Free energy of a spin-1/2 Heisenberg cluster on a 3×4 torus

Quantum spins a, b, c, d, e, f, g, h, i, j, k, l of size 1/2 have H = ΣJ S·S′ = a·b + a·d + a·e + a·i + b·c + b·f + b·j + c·d + c·g + c·k + d·h + d·l + e·f + e·h + e·i + f·g + f·j + g·h + g·k + h·l + i·j + i·l + j·k + k·l. With ħ and Boltzmann's constant 1, bound F = −T ln Z at T = 1.

Bounds are rounded outwards (lower ones down, upper ones up), and the gaps between them come from the printed numbers.

There are 2¹² = 4096 states. With X = S(S + 1) = 3/4, the means mₙ of Hⁿ over them are m₁ = 0, m₂ = ΣJ²XX′/3 = (24×(3/4)²)/3 = 9/2 and, with four triangles, aei, bfj, cgk and dhl, m₃ = (2/3)ΣΠ(JX) − ΣJ³XX′/6 = (2/3)(4×27/64) − (27/2)/6 = −9/8. Exact integer traces give the next ones as 1809/32, −315/8, 71487/64, −341523/256.

Adding angular momenta, b·(a + c + f + j) ≥ −3/2, d·(a + c + h + l) ≥ −3/2, (a·e + a·i + e·i) ≥ −3/4, (c·g + c·k + g·k) ≥ −3/4, f·(e + g) ≥ −1, h·(e + g + l) ≥ −5/4, j·(f + i + k) ≥ −5/4 and l·(i + k) ≥ −1, so H ≥ −9. Parallel spins give the ceiling 6.

Z/4096 is the mean over the spectrum of φ(x) = exp(−x), whose derivatives alternate in sign. A Gauss, Radau or Lobatto rule replaces the spectrum by a few weighted nodes with the same first K moments. It fixes none, one or both of those two ends as nodes, and the others are the roots of an orthogonal polynomial. By Hermite's remainder it overestimates Z if it has a node at −9, and otherwise underestimates it.
K = 2: Radau gives (1/19) φ(−9) + (18/19) φ(1/2) ≈ 426.5 + 0.6, so F ≥ −14.375.
   Radau gives (8/9) φ(−3/4) + (1/9) φ(6) ≈ 1.882 + 0.0003, so F ≤ −8.950.
K = 3: Lobatto gives (4/175) φ(−9) + (792/875) φ(−1/4) + (9/125) φ(6) ≈ 185.2 + 1.2 + 0.0002, so F ≥ −13.546.
   Gauss, from the roots of 4x² + x − 18, gives (8/17) φ(−9/4) + (9/17) φ(2) ≈ 4.4648 + 0.0716, so F ≤ −9.829.
K = 4: Radau, from the roots of 132x² − 95x − 530, gives (64/11017) φ(−9) + 0.5721 φ(−1.676) + 0.4221 φ(2.396) ≈ 47.07 + 3.06 + 0.04, so F ≥ −12.234.
   Radau, from the roots of 44x² + 75x − 150, gives 0.320636 φ(−2.88586) + 0.6539 φ(1.181) + (4/157) φ(6) ≈ 5.745 + 0.201 + 6×10⁻⁵, so F ≤ −10.100.
K = 5: Lobatto, from the roots of 116864x² + 89804x − 425749, gives 0.00265782 φ(−9) + 0.41476 φ(−2.3312) + 0.56447 φ(1.563) + 0.018115 φ(6) ≈ 21.537 + 4.268 + 0.118 + 4×10⁻⁵, so F ≥ −11.573.
   Gauss, from the roots of 2048x³ + 1148x² − 25441x − 2862, gives 0.15978 φ(−3.7630) + 0.6373 φ(−0.1120) + 0.2029 φ(3.315) ≈ 6.883 + 0.713 + 0.007, so F ≤ −10.346.
K = 6: Radau, from the roots of x³ − 0.8580x² − 11.40x + 4.298, gives 0.0009945 φ(−9) + 0.2376 φ(−3.168) + 0.6155 φ(0.3711) + 0.1459 φ(3.655) ≈ 8.06 + 5.65 + 0.42 + 0.004, so F ≥ −10.967.
   Radau, from the roots of x³ + 2.8157x² − 8.5784x − 9.0854, gives 0.093782 φ(−4.3156) + 0.54787 φ(−0.8833) + 0.34877 φ(2.383) + 0.0095797 φ(6) ≈ 7.020 + 1.325 + 0.032 + 2×10⁻⁵, so F ≤ −10.443.

Twenty traces took 34 s. Gaps are relative to −T ln 4096 − F, which is 2.22 at the last row's midpoint, and some odd K are skipped.
K | F ≥ | F ≤ | gap
6 | −10.967 | −10.443 | 24%
7 | −10.706 | −10.497 | 9.4%
8 | −10.594 | −10.521 | 3.3%
9 | −10.552 | −10.530 | 0.99%
10 | −10.5411 | −10.5343 | 0.31%
12 | −10.53620 | −10.53572 | 0.022%
14 | −10.535849 | −10.535824 | 0.0011%
16 | −10.53583015 | −10.53582920 | 4.3×10⁻⁵%
For the lower bound at K = 6, the bond-by-bond floor −18 gives −15.068, and the floor −7.37 from a certified diagonalization gives −10.727.

The susceptibility has χT = tr M²e^(−H/T)/Z, with M = ΣSᶻ. The same rules bound that trace, on the spectrum weighted by M², and it is divided by the opposite bound on Z. The mean of M² over all states is ΣX/3 = 3, that of M²H is (2/9)ΣJXX′ = 3, and higher powers of H give 33/2, 627/16, 7563/32, 24891/32. With K = 12:
T | F ≥ | F ≤ | χT ≥ | χT ≤
4 | −33.843 | −33.842 | 2.338 | 2.339
2 | −17.781 | −17.780 | 1.831 | 1.832
1 | −10.537 | −10.535 | 1.160 | 1.162
1/2 | −8.08 | −7.93 | 0.40 | 0.79
1/4 | −8.33 | −7.18 | 0.001 | no useful bound